How much frustration a ferromagnet on a modulated body-centred cubic lattice survives, J = (J₁, −0.5, −1)

Spins 1/2 sit on an infinite body-centred cubic lattice with a periodic pattern of couplings. Its 3D cell has four sites (A1 to A4), and A3(−1,−1,0) is A3 shifted by (−1,−1,0) cells. Each cell's 16 bonds form three symmetry classes:
class 1, J₁ > 0: A1–A3, A1–A3(−1,−1,0), A2–A4, A2–A4(−1,1,0) (making chains)
class 2, J₂ = −0.5: A1–A3(−1,0,0), A1–A3(0,−1,0), A2–A4(−1,0,0), A2–A4(0,1,0) (making chains)
class 3, J₃ = −1: A1–A2, A1–A2(−1,0,0), A1–A2(0,−1,0), A1–A2(−1,−1,0), A3–A4(0,0,1), A3–A4(−1,0,1), A3–A4(0,1,1), A3–A4(−1,1,1) (making sheets)
H = Σ J Sᵢ·Sⱼ counts each bond once, with ħ = 1. Bound J₁*, the largest J₁ at which the fully polarized state is a ground state.

Bounds are rounded outwards (lower ones down, upper ones up), and a tiny safety margin can shift even round values. Gaps and percentages come from the printed bounds.

Let p₁, p₂, p₃ average the singlet projector Π = 1/4 − S·S by class. A cell's energy exceeds the polarized state's by −4J₁p₁ + 2p₂ + 8p₃. Three spins obey aΠ₁₂ + bΠ₂₃ ≥ Π₁₃/(1/a + 1/b) for a, b > 0, like conductances in series. The path A1–A3(0,−1,0)–A4(0,0,1)–A3 spans a class-1 bond. Sharing each ferromagnetic coupling among that path's symmetry copies gives 1/2 to its one class-2 bond and 1 to each of its two class-3 bonds. So J₁* ≥ 1/(2 + 2 × 1) = 1/4.

To test magnons of long wavelength, tilt the spins by small angles proportional to u = 0, 0, 0, −1 on A1, A2, A3, A4, growing by 0, 0 and 1 per cell along the axes. A bond's Π is then proportional to (Δu)², and by class Σ(Δu)² is 2 × 1² = 2, 2 × 1² = 2 and 0. So J₁* ≤ (0.5 × 2)/2 = 1/2 = 0.5.

Each of these optimized states lies below the polarized one for J₁ over its entry, by interval arithmetic.
state | J₁* ≤
four unentangled spins, repeated by (1,0,0) (0,1,0) (0,0,1), with p₁ = 0.50 | 0.501
one 16-site cluster, repeated by (2,0,0) (1,1,1) (0,2,0), with p₁ = 0.55 | 0.465
one 16-site cluster joined by four 4-site gates, repeated by (2,0,0) (0,2,0) (0,0,1), with p₁ = 0.57 | 0.458
A search for compact bound states of two, three or four magnons found none that beats one magnon.

Spread the coefficients of −4J₁p₁ + 2p₂ + 8p₃ over a cluster to make an operator W, perhaps with added terms whose weights cancel over equivalent places. If W ≥ 0, then summing its symmetry copies shows that no state lies below the polarized one, so J₁* ≥ J₁. Here are six of 50 clusters tried with tuned weights, each the best trade-off of bound and simplicity in its size range, except V, picked as a weaker contrast:
I, a square with two of its 22 neighbours: A1, A2, A4, A2(0,−1,0), A1(1,0,0), A3(0,−1,0)
II, a class-2 bond with six of its 14 neighbours: A1, A3(−1,0,0), A2(−1,0,0), A4(−1,0,1), A3, A1(−1,0,0), A1(0,1,0), A3(−1,−1,0)
III, a class-3 bond with eight of its 14 neighbours and one further site: A1, A2, A3, A4(−1,0,0), A1(1,0,0), A1(0,1,0), A2(−1,0,0), A2(0,−1,0), A4, A4(−1,1,0), A3(0,0,−1)
IV, a class-3 bond with ten of its 14 neighbours and one further site: A1, A2, A3, A4(−1,0,0), A1(1,0,0), A1(0,1,0), A2(−1,0,0), A2(0,−1,0), A4, A4(−1,1,0), A3(0,0,−1), A3(−1,0,0), A3(0,−1,0)
V, a square with eight of its 22 neighbours and one further site: A1, A2, A1(1,1,0), A3, A4(−1,0,0), A4(0,1,0), A3(0,0,−1), A1(1,0,0), A1(0,1,0), A3(1,0,0), A3(−1,0,0), A3(0,1,0), A3(0,−1,0)
VI, A1 with its eight neighbours and six further sites: A1, A2(−1,0,0), A2(0,−1,0), A4(−1,0,0), A3(−1,0,0), A3(0,−1,0), A4(−1,0,1), A2, A2(−1,−1,0), A3, A3(−1,−1,0), A1(1,0,0), A1(−1,0,0), A1(0,1,0), A1(0,−1,0)
The table has the best J₁ at which a search by Newton's method certified each, to 0.001, with the number of free weights in brackets.
cluster | sites | equal weights | tuned weights | added pair terms | added four-site terms | gap relative to 0.458 | seconds
I | 6 | 0.322 | 0.324 (5) | 0.324 (8) | 0.325 (21) | 29% | 0.3
II | 8 | 0.323 | 0.340 (2) | none free | none free | 26% | 0.9
III | 11 | 0.291 | 0.370 (9) | 0.395 (19) | not run | 14% | 2
IV | 13 | 0.310 | 0.374 (11) | 0.405 (27) | not run | 12% | 21
V | 13 | 0.176 | 0.249 (5) | 0.378 (13) | not run | 17% | 14
VI | 15 | 0.347 | 0.379 (9) | 0.415 (23) | not run | 9.4% | 39

At J₁ = 0.37, number the sites of III from 1 to 11 and share out these weights evenly:
Π, class 1, total −1.48: −0.41 over 1–3; −0.69 over 2–9, 2–10; −0.38 over 4–7, 4–8
Π, class 2, total 2: 0.58 over 2–4; 0.56 over 3–5, 3–6; 0.86 over 7–10, 8–9
Π, class 3, total 8: 1.88 over 1–2; 2.08 over 1–7, 1–8; 1.46 over 2–5, 2–6; 0.28 over 4–11; 1.9 over 5–8, 6–7; 0.4 over 9–11, 10–11
Interval Cholesky factorization proves W ≥ 0.0025 outside the polarized multiplet, where it vanishes, so J₁* ≥ 0.37.

The best lower bound is the table's entry for VI with added pair terms, whose certificate isn't printed. So 0.415 ≤ J₁* ≤ 0.458. Cluster VI closes 79% of the distance from 0.25 to 0.458. The softest single magnon found would put the threshold at 0.500, which the state of one 16-site cluster joined by four 4-site gates proves too high by at least 0.042.